Thermal magnetization of the spin-½ Ising antiferromagnet in a tilted field on the kagome lattice with two types of bond at T = 3

The infinite kagome lattice has sites A, B and C in each cell (x,y). With a bare letter meaning cell 0, the bonds of type 1 are the translates of A–B, A–C and B–C; those of type 2 are the translates of A–B(−1,0), A–C(0,−1) and B–C(1,−1). Each site has Pauli matrices X, Y, Z, and H is the sum of ZᵢZⱼ over bonds of type 1, (1/4) ZᵢZⱼ over bonds of type 2 and −Xᵢ − Zᵢ over sites. Bound ⟨Z₁⟩, where spin 1 is on A, in any equilibrium state at temperature T = 3 that has all of H's symmetries.

Bounds are rounded outwards (lower ones down, upper ones up), unless marked "about". Gaps come from the printed numbers.

In equilibrium no local operator a can lower the free energy, which gives the energy–entropy balance ⟨a†[H,a]⟩/T ≥ ⟨a†a⟩ ln(⟨a†a⟩/⟨aa†⟩). The right side is convex, and so at least its tangent (1 + t)⟨a†a⟩ − c⟨aa†⟩ whenever c ≥ eᵗ.

Number the nearby sites 2 = B, 3 = C, 4 = B(−1,0), 5 = C(0,−1), 6 = A(1,0), 7 = C(1,−1). Then [H, X₁] = 2iY₁Z₂ + 2iY₁Z₃ + (1/2)iY₁Z₄ + (1/2)iY₁Z₅ − 2iY₁ and [H, Z₁] = 2iY₁, and so on. Symmetry, with complex conjugation, reduces the averages needed below to m₁ = ⟨Z₁⟩, m₂ = ⟨X₁⟩, m₃ = ⟨X₁Z₂⟩, m₄ = ⟨Z₁Z₂⟩, m₅ = ⟨Z₁Z₄⟩ and m₆ = ⟨X₁Z₄⟩. Each inequality is scaled to whole numbers.

For a lower bound:
a = X₂ + iY₂ − Z₂ has ⟨a†a⟩ = 3 − 2m₁ − 2m₂, ⟨aa†⟩ = 3 + 2m₁ + 2m₂ and ⟨a†[H,a]⟩ = −8 + 16m₁ + 6m₂ − 4m₃ − 8m₄ − 2m₅ − m₆, and with t = −1/4, c = 11/14 gives −215 + 706m₁ + 426m₂ − 112m₃ − 224m₄ − 56m₅ − 28m₆ ≥ 0.
a = X₂ + iY₂ + Z₂ has ⟨a†a⟩ = 3 − 2m₁ + 2m₂, ⟨aa†⟩ = 3 + 2m₁ − 2m₂ and ⟨a†[H,a]⟩ = 12m₁ + 2m₂ + 4m₃ − 8m₄ − 2m₅ + m₆, and with t = 1/2, c = 5/3 gives 3 + 62m₁ − 34m₂ + 8m₃ − 16m₄ − 4m₅ + 2m₆ ≥ 0.
The positive operator (1 + Z₂Z₃)(1 + Z₁Z₃) gives 1 + 3m₄ ≥ 0.
Added with weights 1, 13, 143, these make −33 + 1512m₁ − 16m₂ − 8m₃ − 3m₄ − 108m₅ − 2m₆ ≥ 0. As no m exceeds 1 in size, m₁ ≥ −13/189, about −0.069.

For an upper bound:
a = X₂ − iY₂ has ⟨a†a⟩ = 2 + 2m₁, ⟨aa†⟩ = 2 − 2m₁ and ⟨a†[H,a]⟩ = 4 − 6m₁ + 2m₂ − 8m₄ − 2m₅, and with t = 1, c = 11/4 gives 17 − 69m₁ + 4m₂ − 16m₄ − 4m₅ ≥ 0.
The positive operator (1 − Z₃)(1 − Z₂) gives 1 − 2m₁ + m₄ ≥ 0.
The positive operator (1 − Z₄)(1 − Z₁) gives 1 − 2m₁ + m₅ ≥ 0.
Added with weights 1, 15, 4, these make 36 − 107m₁ + 4m₂ − m₄ ≥ 0. As no m exceeds 1 in size, m₁ ≤ 41/107, about 0.383.

Imposing this for every a on k connected sites, at 12 equally spaced t up to ±1.375, with stationarity and positive density matrices on k + 1 sites, is a semidefinite program. Gaps are relative to the last interval's midpoint, 0.162.
k | shapes of k sites | unknown averages | m₁ ≥ | m₁ ≤ | gap | time
1 | 1 | 10 | −0.105 | 0.320 | 262% | 0.07 s
2 | 2 | 60 | 0.088 | 0.210 | 75% | 0.4 s
3 | 4 | 486 | 0.142 | 0.182 | 25% | 21 s

At k = 3, the range is [−0.959, 0.663] without the balance inequalities, [0.133, 0.249] with only the negative t, [0.117, 0.184] with only the positive t, and [0.139, 0.188] with four t up to ±1.125. Leaving out stationarity gives [0.129, 0.195]. At other temperatures, with the t spaced to suit, it is [0.065, 0.070] at T = 12, [0.104, 0.120] at T = 6, [0.172, 0.235] at T = 3/2 and [0.205, 0.255] at T = 3/4.